Bounds on the magnetization curve of the spin-1 Heisenberg antiferromagnet on a planar tiling (4³; 4⁶), J = (2/3, 1, 1/3)

Spins 1 sit on an infinite planar tiling with the polygons (4³; 4⁶) around its vertices. Its 2D cell has twelve sites (A1 to A3, B, C1 to C6, D1, D2), and B(1,−1) is B shifted by (1,−1) cells. Each cell's 24 bonds form three symmetry classes:
class 1, J₁ = 2/3: A1–B, A1–B(1,−1), A2–B, A2–B(0,−1), A3–B, A3–B(1,0) (making a connected net)
class 2, J₂ = 1: A1–C1, A1–C2, A1–C3, A1–C6, A2–C2, A2–C3(−1,0), A2–C4(−1,0), A2–C5, A3–C1(0,1), A3–C4, A3–C5(0,1), A3–C6 (making a connected net)
class 3, J₃ = 1/3: C1–D1, C2–D1, C3–D2, C4–D2, C5–D1, C6–D2 (making three-arm stars)
H = Σ J Sᵢ·Sⱼ − h Σ Sᶻᵢ counts each bond once, with ħ = 1. Bound the ground-state energy per site e at every h ≥ 0, and the field h* at which all spins become polarized.

Decimal bounds and ranges are rounded outwards (lower ends down, upper ends up). Gaps come from the rounded bounds.

Let c₁, c₂, c₃ be the mean of ⟨S·S⟩ over each class, and m that of ⟨Sᶻ⟩, which by site letter is m = (1/4)m(A) + (1/12)m(B) + (1/2)m(C) + (1/6)m(D). Then e = (1/3)c₁ + c₂ + (1/6)c₃ − hm. A piece with total spin T has Tᶻ ≤ T, so any rising line under its levels, plotted against T, is an operator inequality in Tᶻ. Averaged over the piece's symmetry copies, it holds for these means in any state. S₁, S₂, … are a piece's spins as listed, and a sum of spins shares its letter with its quantum number.

The bond A1–B has levels −2, −1, 1 at T = 0, 1, 2, so c₁ ≥ max[−2, m(A) + m(B) − 2, 2m(A) + 2m(B) − 3].
The bond A1–C1 likewise gives c₂ ≥ max[−2, m(A) + m(C) − 2, 2m(A) + 2m(C) − 3].
The bond C1–D1 likewise gives c₃ ≥ max[−2, m(C) + m(D) − 2, 2m(C) + 2m(D) − 3].
(a) On the four-arm star {A1, C1, C2, C3, C6}, K = S₂+S₃+S₄+S₅ and T = S₁+K give S₁·K = (1/2)T(T+1) − (1/2)K(K+1) − 1. Its lowest level for each T is −2, −3, −4, −5, −1, 4 at T = 0, 1, 2, 3, 4, 5, and Tᶻ averages to m(A) + 4m(C). So
  4c₂ ≥ max[−5, 4m(A) + 16m(C) − 17, 5m(A) + 20m(C) − 21].
(b) On the square {A1, A2, B, C2} (opposite corners first), K = S₁+S₂, L = S₃+S₄ and T = K+L give K·L = (1/2)T(T+1) − (1/2)L(L+1) − (1/2)K(K+1). Its lowest level for each T is −6, −5, −3, 0, 4 at T = 0, 1, 2, 3, 4, and Tᶻ averages to 2m(A) + m(B) + m(C). So
  2c₁ + 2c₂ ≥ max[−6, 2m(A) + m(B) + m(C) − 6, 4m(A) + 2m(B) + 2m(C) − 7, 6m(A) + 3m(B) + 3m(C) − 9, 8m(A) + 4m(B) + 4m(C) − 12].
(c) On the six-arm star {A1, B, C1, C2, C3, C6, B(1,−1)}, K = S₂+…+S₇ and T = S₁+K give S₁·K = (1/2)T(T+1) − (1/2)K(K+1) − 1. Its lowest level for each T is −2, −3, −4, −5, −6, −7, −1, 6 at T = 0, 1, 2, 3, 4, 5, 6, 7, and Tᶻ averages to m(A) + 2m(B) + 4m(C). So
  2c₁ + 4c₂ ≥ max[−7, 6m(A) + 12m(B) + 24m(C) − 37, 7m(A) + 14m(B) + 28m(C) − 43].

Minimizing e under these, with c₁ ≤ 1, c₂ ≤ 1, c₃ ≤ 1, |m(A)| ≤ 1, |m(B)| ≤ 1, |m(C)| ≤ 1 and |m(D)| ≤ 1, gives a broken line:
h | optimal c₁, c₂, c₃ | optimal m(A), m(B), m(C), m(D) | e ≥
0 to 1 | −1, −5/4, −2 | 0, 1/2, 3/4, −3/4 | −23/12 − (7/24)h
1 to 2 | −1, −5/4, −1 | 0, 1/2, 3/4, 1/4 | −7/4 − (11/24)h
2 to 4 | −1, −5/4, 1/2 | 0, 1/2, 3/4, 1 | −3/2 − (7/12)h
4 to 16/3 | −1/2, −5/4, 1/2 | 0, 1, 3/4, 1 | −4/3 − (5/8)h
16/3 to 20/3 | −3/8, −9/8, 1/2 | 1/8, 1, 3/4, 1 | −7/6 − (21/32)h
20/3 to 41/6 | −1/8, −1, 1/2 | 1/4, 1, 3/4, 1 | −23/24 − (11/16)h
41/6 to 23/3 | 1/16, −1/4, 3/4 | 1/2, 1, 7/8, 1 | −5/48 − (13/16)h
23/3 to 26/3 | 1/9, −1/9, 7/9 | 5/9, 1, 8/9, 1 | 1/18 − (5/6)h
above 26/3 | 1, 1, 1 | 1, 1, 1, 1 | 3/2 − h
As e is concave in h, and its slope is at least −1, only the corners need proof, each by a positive combination of the inequalities. For example:
  h = 0: e = (1/6)c₃ + (1/3)c₂ + (1/3)(c₁ + 2c₂) ≥ −1/3 − 5/12 − 7/6 = −23/12
  h = 16/3: e = (1/9)(−m(B)) + (5/9)(−m(D)) + (2/9)(c₂ − m(A) − m(C)) + (1/6)(c₃ − 2m(C) − 2m(D)) + (4/9)(c₂ − m(A) − 4m(C)) + (1/3)(c₁ + c₂ − 2m(A) − m(B) − m(C)) ≥ −1/9 − 5/9 − 4/9 − 1/2 − 17/9 − 7/6 = −14/3
  h = 26/3: e = (1/18)(−m(B)) + (10/9)(−m(D)) + (1/3)(c₁ − 2m(A) − 2m(B)) + (1/3)(c₂ − 2m(A) − 2m(C)) + (1/6)(c₃ − 2m(C) − 2m(D)) + (1/6)(4c₂ − 5m(A) − 20m(C)) ≥ −1/18 − 10/9 − 1 − 1 − 1/2 − 7/2 = −43/6

Trial states give upper bounds. In the cone state the spins have azimuth 0° at A1, 0° at A2, 0° at A3, 180° at B, 180° at C1, 180° at C2, 180° at C3, 180° at C4, 180° at C5, 180° at C6, 0° at D1, 0° at D2 in every cell, and one polar angle θ. So e ≤ −(3/2) sin²θ + (3/2) cos²θ − h cos θ, which is least at cos θ = (1/6)h, up to 1.
State 1 has A1 and A2 down and the rest up: c₁ = −1/3, c₂ = −1/3, c₃ = 1 and m = 2/3, so e ≤ −5/18 − (2/3)h.
State 2 has all spins up: c₁ = 1, c₂ = 1, c₃ = 1 and m = 1, so e ≤ 3/2 − h.

The pieces are added one at a time below. Gaps are relative to 1.500, the size of the trial energy at h = 0. The last column is what the inequalities allow once e is at most the trial energy, before that is rounded.
h | e ≥ from bonds | with (a) | with (b) | with (c) | e ≤ | gap | m over its saturated value
0 | −3.000 | −2.250 | −2.167 | −1.917 | −1.500 (cone) | 28% | ≤ 0.59
2 | −3.500 | −2.917 | −2.709 | −2.667 | −1.833 (cone) | 56% | ≤ 0.80
4 | −4.500 | −4.000 | −3.834 | −3.834 | −2.944 (state 1) | 59% | 0.25 to 0.91
6 | −5.667 | −5.250 | −5.105 | −5.105 | −4.500 (state 2) | 40% | 0.45 to 1.00
8 | −7.167 | −6.625 | −6.612 | −6.612 | −6.500 (state 2) | 7.5% | 0.72 to 1.00

Above h = 26/3 the lower bound equals the polarized state's energy, so h* ≤ 26/3. The cone is lower than that state up to h = 6. Small tilts εu, with u = 3, 3, 3, −3, −1, −1, −1, −1, −1, −1, 0, 0 on A1, A2, A3, B, C1, C2, C3, C4, C5, C6, D1, D2, do better. As Σ(uᵢ − uⱼ)² is 216, 192 and 6 by class, they change a cell's energy by ε²/2 times hΣSᵢuᵢ² − ΣJSᵢSⱼ(uᵢ − uⱼ)² = 42h − 338, which is negative for h < 169/21. So 8.047 ≤ h* ≤ 8.667.